An exciton in a cavity of radius 10: a lower bound from the local energy, built term by term

Particles 1 and 2 move with masses 1 and 1 and charges −1 and 1, around a fixed centre. The distances of 1 and 2 from the centre are a and b, and from each other u. Throughout, ∇² stands for Σ∇ᵢ²/mᵢ and ∇f·∇g for Σ∇ᵢf·∇ᵢg/mᵢ, summed over the moving particles. A hard wall confines them to a ≤ 10 and b ≤ 10. E is the ground-state energy. In units with ħ = 1, in which the Coulomb energy of unit charges at unit distance is 1,
  H = −∇²/2 + V, with V = −1/u.
A large variational calculation gives E ≈ −0.216008 (computed). The task is to prove a lower bound without a basis set.

The configurations are |a − b| ≤ u ≤ a + b, with a ≤ 10 and b ≤ 10. The cosines of the triangle's angles at 1, 2 and the centre are c₁ = (a² + u² − b²)/(2au), c₂ = (b² + u² − a²)/(2bu) and c = (a² + b² − u²)/(2ab). The lowest state is unique and has no nodes, so it is a function of a, b and u. With Δ = ∇²,
  |∇a|² = 1, |∇b|² = 1, |∇u|² = 2, ∇a·∇b = 0, ∇a·∇u = c₁, ∇b·∇u = c₂, Δa = 2/a, Δb = 2/b, Δu = 4/u.

The local energy of φ = exp(−S) is
  W = Hφ/φ = V + ΔS/2 − |∇S|²/2.
For any state ψ of this form, integration by parts gives ⟨ψ|H − W|ψ⟩ = ∫|∇ψ − ψ∇φ/φ|²/2 ≥ 0, so E ≥ inf W (Barta's inequality). Here S must be finite inside the region. It may have cusps, but no kink across a surface, which would add a delta function to W. W is concave in the coefficients of S, so optimizing them is a convex problem with one constraint for each configuration, and only a few constraints are active. Adding a multiple of f to S changes W at the rate Δf/2 − ∇S·∇f. It can raise the best bound by at most its coefficient times the sum of these rates, weighted by the active constraints' Lagrange multipliers. Limits are for ε → 0⁺. Where W diverges, the constraint is that its leading coefficient is not negative, and the rates are those of that coefficient. The rates use the printed coefficients. Multipliers and optimized values are only computed. The multipliers add up to 1, apart from those where W diverges, and negligible ones are left out. “Proved” means that W ≥ the bound, with its denominators cleared, was verified rigorously for all configurations by Bernstein subdivision. Proved bounds are rounded down, and the gaps and their percentages come from the bounds and E as printed.

Start with S = αu + β ln(100 − a²) + γ ln(100 − b²), for which
  W = (2α − 1)/u − α² − 3β/(100 − a²) + 2αβac₁/(100 − a²) − 2(β² + β)a²/(100 − a²)² − 3γ/(100 − b²) + 2αγbc₂/(100 − b²) − 2(γ² + γ)b²/(100 − b²)².
With γ = 0, β = 0 and α = 0.5, E ≥ −0.25 is proved, which leaves a gap of 0.034 to the computed E.
W is then constant, so every configuration is active.

Each new term comes from a scan of simple ones, with constants sized from the variational wave function. Every candidate in turn is added, with all the coefficients roughly optimized, and one is picked by how much of the gap it closes, with a penalty for a long Δf. The other candidates shown are sampled afterwards, favouring those that gain, but leaving out any that beat it or nearly tie. Pairs of the candidates shown are tried too, though some may be skipped. A pair is kept only if it looks clearly better than those tried that include the term picked and have no tiny coefficient. The search also tries dropping a term that it added earlier, or changing any constant in it. These tries are reported only when they are adopted.

Round 1. About 180 candidates are tried for a term δf, including these:
  f = ln(10 + u), Δf = 4/(u(10 + u)) − 2/(10 + u)².
  f = (b − u)²/(10 + b + u)², Δf = 4(b − u)/(b(10 + b + u)²) − 8(b − u)/(u(10 + b + u)²) + 2(3 − 2c₂)/(10 + b + u)² − 4(b − u)²/(b(10 + b + u)³) − 8(b − u)²/(u(10 + b + u)³) + 8(b − u)/(10 + b + u)³ + 6(3 + 2c₂)(b − u)²/(10 + b + u)⁴. It makes εW → −8δ/135 at a = 5 + ε, b = ε, u = 5, so δ ≤ 0.
  f = u²/(10 + u), Δf = 12/(10 + u) − 12u/(10 + u)² + 4u²/(10 + u)³.
  f = u²/(30 + a + b)², Δf = 12/(30 + a + b)² − 4u²/(a(30 + a + b)³) − 4u²/(b(30 + a + b)³) − 8u(c₁ + c₂)/(30 + a + b)³ + 12u²/(30 + a + b)⁴. It makes εW → −2δ/1715 at a = 5 + ε, b = ε, u = 5, so δ ≤ 0.
  f = (b − u)²/(20 + b + u)², Δf = 4(b − u)/(b(20 + b + u)²) − 8(b − u)/(u(20 + b + u)²) + 2(3 − 2c₂)/(20 + b + u)² − 4(b − u)²/(b(20 + b + u)³) − 8(b − u)²/(u(20 + b + u)³) + 8(b − u)/(20 + b + u)³ + 6(3 + 2c₂)(b − u)²/(20 + b + u)⁴. It makes εW → −12δ/625 at a = 5 + ε, b = ε, u = 5, so δ ≤ 0.
With all the coefficients optimized again:
  f | best δ | bound
  ln(10 + u) | 1.6 | −0.241
  (b − u)²/(10 + b + u)² | no gain (meaning under about 1% of what is left to gain)
  u²/(10 + u) | −0.13 | −0.245
  u²/(30 + a + b)² | −7.2 | −0.245
  (b − u)²/(20 + b + u)² | no gain
Keep ln(10 + u), so that S = αu + β ln(100 − a²) + γ ln(100 − b²) + δ ln(10 + u).
With δ = 1.6, γ = −0.5, β = −0.5 and α = 0.356, E ≥ −0.242 is proved, which leaves a gap of 0.026.
At the optimum, the active constraints are:
  (1) a = 0.57, b = 0.97, u = 1.54 (in line on opposite sides of the centre): multiplier 0.73
  (2) a = 8.3, b = 3.9, u = 4.4 (in line on the same side of the centre): multiplier 0.11
  (3) a = 3.9, b = 8.3, u = 4.4 (in line on the same side of the centre): multiplier 0.09
  (4) a = 8.2, b = 8.2, u = 16.4 (in line on opposite sides of the centre): multiplier 0.07
Constraint (2) lies on a = b + ℓ, u = ℓ for some ℓ, where
  W = (2α − 1)/ℓ − 3β/((10 + b + ℓ)(10 − b − ℓ)) − 2β(b + ℓ)²/((10 + b + ℓ)²(10 − b − ℓ)²) + 2δ/(ℓ(10 + ℓ)) − δ/(10 + ℓ)² − 3γ/(100 − b²) − 2γb²/(100 − b²)² − (α − 2β(b + ℓ)/((10 + b + ℓ)(10 − b − ℓ)) + δ/(10 + ℓ))²/2 − (α + δ/(10 + ℓ) + 2γb/(100 − b²))²/2.

Round 2. About 180 candidates are tried for a term ηf, including these:
  f = (a − b)³/(3 + u)², Δf = 6(a − b)²/(a(3 + u)²) − 6(a − b)²/(b(3 + u)²) + 12(a − b)/(3 + u)² − 8(a − b)³/(u(3 + u)³) + 12(a − b)²(c₂ − c₁)/(3 + u)³ + 12(a − b)³/(3 + u)⁴. It makes εW → −75η/64 at a = 5 + ε, b = ε, u = 5, and εW → 75η/64 at a = ε, b = 5 + ε, u = 5, so η = 0.
  f = ln(30 + a + b), Δf = 2/(a(30 + a + b)) + 2/(b(30 + a + b)) − 2/(30 + a + b)². It makes εW → η/35 at a = 5 + ε, b = ε, u = 5, so η ≥ 0.
  f = (a − b)³/(1 + u)², Δf = 6(a − b)²/(a(1 + u)²) − 6(a − b)²/(b(1 + u)²) + 12(a − b)/(1 + u)² − 8(a − b)³/(u(1 + u)³) + 12(a − b)²(c₂ − c₁)/(1 + u)³ + 12(a − b)³/(1 + u)⁴. It makes εW → −25η/12 at a = 5 + ε, b = ε, u = 5, and εW → 25η/12 at a = ε, b = 5 + ε, u = 5, so η = 0.
  f = ln(10 + u²), Δf = 12/(10 + u²) − 8u²/(10 + u²)².
With all the coefficients optimized again:
  f | rates at (1), (2), (3), (4) | weighted sum | best η | bound
  ln(30 + a + b) | 0.055, 0.00096, 0.00096, −0.024 | 0.039 | 1.2 | −0.2357
  ln(10 + u²) | 0.17, −0.23, −0.23, −0.15 | 0.068 | 0.041 | −0.2393
Keep ln(30 + a + b), so that S = αu + β ln(100 − a²) + γ ln(100 − b²) + δ ln(10 + u) + η ln(30 + a + b).
With η = 1, δ = 1.9, γ = −0.5, β = −0.5 and α = 0.32, E ≥ −0.2361 is proved, which leaves a gap of 0.020.
At the optimum, the active constraints are:
  (1) a = 3.9, b = 3.9, u = 1.5 (22° apart as seen from the centre): multiplier 0.57
  (2) a = 5.3, b = 8.2, u = 2.9 (in line on the same side of the centre): multiplier 0.13
  (3) a = 8.2, b = 5.3, u = 2.9 (in line on the same side of the centre): multiplier 0.13
  (4) a = 8, b = 8, u = 16 (in line on opposite sides of the centre): multiplier 0.1
  (5) a = 3.83, b = 3.88, u = 1.48 (22° apart as seen from the centre): multiplier 0.07
Constraint (4) lies on a = b, u = 2b, where
  W = (2α − 1)/(2b) + δ/(b(10 + 2b)) − δ/(10 + 2b)² − 3(β + γ)/(100 − b²) − 2(β + γ)b²/(100 − b²)² + 2η/(b(30 + 2b)) − η/(30 + 2b)² − (α + δ/(10 + 2b) − 2βb/(100 − b²) + η/(30 + 2b))²/2 − (α + δ/(10 + 2b) − 2γb/(100 − b²) + η/(30 + 2b))²/2.

Round 3. About 180 candidates are tried for a term ζf, including these:
  f = au, Δf = 4a/u + 2u/a + 2c₁.
  f = u³, Δf = 24u.
  f = b/(3 + a + u), Δf = 2/(b(3 + a + u)) − 2b/(a(3 + a + u)²) − 4b/(u(3 + a + u)²) − 2c₂/(3 + a + u)² + 2b(3 + 2c₁)/(3 + a + u)³.
  f = a(b − u)/(20 + b + u).
  f = a³, Δf = 12a.
  f = ln(20 + (b − u)²), Δf = 4(b − u)/(b(20 + (b − u)²)) − 8(b − u)/(u(20 + (b − u)²)) + 2(3 − 2c₂)/(20 + (b − u)²) + 4(2c₂ − 3)(b − u)²/(20 + (b − u)²)².
With all the coefficients optimized again:
  f | rates at (1), (2), (3), (4), (5) | weighted sum | best ζ | bound
  au | 1.6, −1.6, −4.3, −16, 1.7 | −1.3 | −0.00086 | −0.2347
  u³ | 11, 6.8, 6.8, −790, 11 | −70 | −0.000048 | −0.2336
  b/(3 + a + u) | 0.0068, −0.066, 0.082, −0.000075, 0.0023 | 0.0061 | no gain
  a(b − u)/(20 + b + u) | −0.035, 0.14, 0.20, 0.14, −0.036 | 0.036 | 0.052 | −0.2347
  a³ | 16, 63, −100, −74, 16 | −2.0 | −0.00022 | −0.2355
  ln(20 + (b − u)²) | 0.011, −0.047, 0.29, −0.13, 0.0033 | 0.025 | no gain
Keep u³, so that S = αu + β ln(100 − a²) + γ ln(100 − b²) + δ ln(10 + u) + η ln(30 + a + b) + ζu³.
With ζ = −0.00005, η = 1, δ = 1.2, γ = −0.43, β = −0.43 and α = 0.383, E ≥ −0.2342 is proved, which leaves a gap of 0.018.
At the optimum, the active constraints are:
  (1) a = 4.06, b = 4.08, u = 1.08 (15° apart as seen from the centre): multiplier 0.3893
  (2) a = 8.2, b = 4.9, u = 3.3 (in line on the same side of the centre): multiplier 0.23
  (3) a = 4.9, b = 8.2, u = 3.3 (in line on the same side of the centre): multiplier 0.23
  (4) a = 2.9, b = 2.9, u = 5.8 (in line on opposite sides of the centre): multiplier 0.15
  (5) a = 3, b = 3, u = 6 (in line on opposite sides of the centre): multiplier 0.0007
Constraint (5) lies on b = a, u = 2a, where
  W = (2α − 1)/(2a) + 24ζa + δ/(a(10 + 2a)) − δ/(10 + 2a)² − 3(β + γ)/(100 − a²) − 2(β + γ)a²/(100 − a²)² + 2η/(a(30 + 2a)) − η/(30 + 2a)² − (α + 12ζa² + δ/(10 + 2a) − 2βa/(100 − a²) + η/(30 + 2a))²/2 − (α + 12ζa² + δ/(10 + 2a) − 2γa/(100 − a²) + η/(30 + 2a))²/2.

Round 4. About 170 candidates are tried for a term κf, including these:
  f = ln(20 + (b − u)²).
  f = ln(3 + (b − u)²), Δf = 4(b − u)/(b(3 + (b − u)²)) − 8(b − u)/(u(3 + (b − u)²)) + 2(3 − 2c₂)/(3 + (b − u)²) + 4(2c₂ − 3)(b − u)²/(3 + (b − u)²)².
  f = (a² − b²)², Δf = 8a² + 8b².
  f = ab/(30 + a + b), Δf = 2a/(b(30 + a + b)) + 2b/(a(30 + a + b)) − 4a/(30 + a + b)² − 4b/(30 + a + b)² + 4ab/(30 + a + b)³.
One more from the sample is left out, because its weighted sum of rates is unreliable.
With all the coefficients optimized again:
  f | rates at (1), (2), (3), (4), (5) | weighted sum | best κ | bound
  ln(20 + (b − u)²) | −0.12, 0.33, −0.022, −0.090, −0.092 | 0.011 | no gain
  ln(3 + (b − u)²) | −0.49, 0.70, −0.062, −0.30, −0.30 | −0.089 | no gain
  (a² − b²)² | 130, −970, −970, 67, 72 | −390 | −0.000042 | −0.2254
  ab/(30 + a + b) | 0.016, 0.040, 0.040, −0.029, −0.031 | 0.020 | 0.36 | −0.2299
Keep (a² − b²)², so that S = αu + β ln(100 − a²) + γ ln(100 − b²) + δ ln(10 + u) + η ln(30 + a + b) + ζu³ + κ(a² − b²)².
With κ = −0.00004, ζ = −0.0002, η = 0.2, δ = 1, γ = −0.78, β = −0.78 and α = 0.401, E ≥ −0.2259 is proved, which leaves a gap of 0.0099.
At the optimum, the active constraints are:
  (1) a = 3.7, b = 3.7, u = 3.6 (58° apart as seen from the centre): multiplier 0.37
  (2) a = 3, b = 3, u = 1 (19° apart as seen from the centre): multiplier 0.33
  (3) a = 3.7, b = 3.7, u = 3.5 (56° apart as seen from the centre): multiplier 0.15
  (4) a = 6.3, b = 6.3, u = 7.4 (72° apart as seen from the centre): multiplier 0.07
  (5) a = 6.5, b = 9, u = 2.5 (in line on the same side of the centre): multiplier 0.04
  (6) a = 9, b = 6.5, u = 2.5 (in line on the same side of the centre): multiplier 0.04

Round 5. About 170 candidates are tried for a term νf, including these:
  f = ln(10 + (a − b)²), Δf = 4(a − b)/(a(10 + (a − b)²)) − 4(a − b)/(b(10 + (a − b)²)) + 4/(10 + (a − b)²) − 8(a − b)²/(10 + (a − b)²)².
  f = (a² − b²)²/(10 + u), Δf = 8a²/(10 + u) + 8b²/(10 + u) − 4(a² − b²)²/(u(10 + u)²) − 8ac₁(a² − b²)/(10 + u)² + 8bc₂(a² − b²)/(10 + u)² + 4(a² − b²)²/(10 + u)³.
  f = ln(200 + a² + b²), Δf = 12/(200 + a² + b²) − 4a²/(200 + a² + b²)² − 4b²/(200 + a² + b²)².
  f = ln(100 + a² + u²), Δf = 2(900 + 5a² + 2b² + 3u²)/(100 + a² + u²)².
  f = b²/(20 + a + u), Δf = 6/(20 + a + u) − 2b²/(a(20 + a + u)²) − 4b²/(u(20 + a + u)²) − 4bc₂/(20 + a + u)² + 2b²(3 + 2c₁)/(20 + a + u)³.
  f = (b − u)²/(10 + b + u)².
With all the coefficients optimized again:
  f | rates at (1), (2), (3), (4), (5), (6) | weighted sum | best ν | bound
  ln(10 + (a − b)²) | 0.2, 0.2, 0.2, 0.2, −0.42, −0.42 | 0.15 | 0.024 | −0.2231
  (a² − b²)²/(10 + u) | 8.1, 6.5, 8.1, 18, −120, −120 | −2.0 | −0.00078 | −0.2250
  ln(200 + a² + b²) | 0.0058, 0.019, 0.0062, −0.018, −0.038, −0.038 | 0.0050 | 0.61 | −0.2236
  ln(100 + a² + u²) | −0.010, 0.054, −0.0079, −0.071, 0.033, −0.11 | 0.0049 | 0.067 | −0.2252
  b²/(20 + a + u) | 0.035, 0.072, 0.037, −0.033, −0.62, 0.29 | 0.027 | 0.011 | −0.2253
  (b − u)²/(10 + b + u)² | 0.0071, −0.0023, 0.0077, 0.0011, 0.0098, 0.040 | 0.0051 | no gain
Keep ln(10 + (a − b)²), so that S = αu + β ln(100 − a²) + γ ln(100 − b²) + δ ln(10 + u) + η ln(30 + a + b) + ζu³ + κ(a² − b²)² + ν ln(10 + (a − b)²).
With ν = 0.024, κ = −0.00006, ζ = −0.00024, η = 0.5, δ = 1.2, γ = −0.809, β = −0.809 and α = 0.3806, E ≥ −0.2234 is proved, which leaves a gap of 0.0074.

So far, S = 0.3806u − 0.809 ln(100 − a²) − 0.809 ln(100 − b²) + 1.2 ln(10 + u) + 0.5 ln(30 + a + b) − 0.00024u³ − 0.00006(a² − b²)² + 0.024 ln(10 + (a − b)²)
gives E ≥ −0.2234. The gap is 22% of the first one. Optimized, all the terms give −0.2231, and leaving out one that was added earlier would give:
  without ln(10 + u): −0.2327
  without ln(30 + a + b): −0.2260
  without u³: −0.2345
  without (a² − b²)²: −0.2333

The search went further. Those steps are left out, as each gained little or was not proved, but they did lead to a better bound. The best one proved is E ≥ −0.2226, which leaves a gap of 0.0066, and comes from
  S = 0.3726u − 0.83 ln(100 − a²) − 0.83 ln(100 − b²) + 1.3 ln(10 + u) + 0.5 ln(30 + a + b) − 0.0002u³ + 0.03 ln(10 + (a − b)²) − 0.0008(a² − b²)²/(10 + u).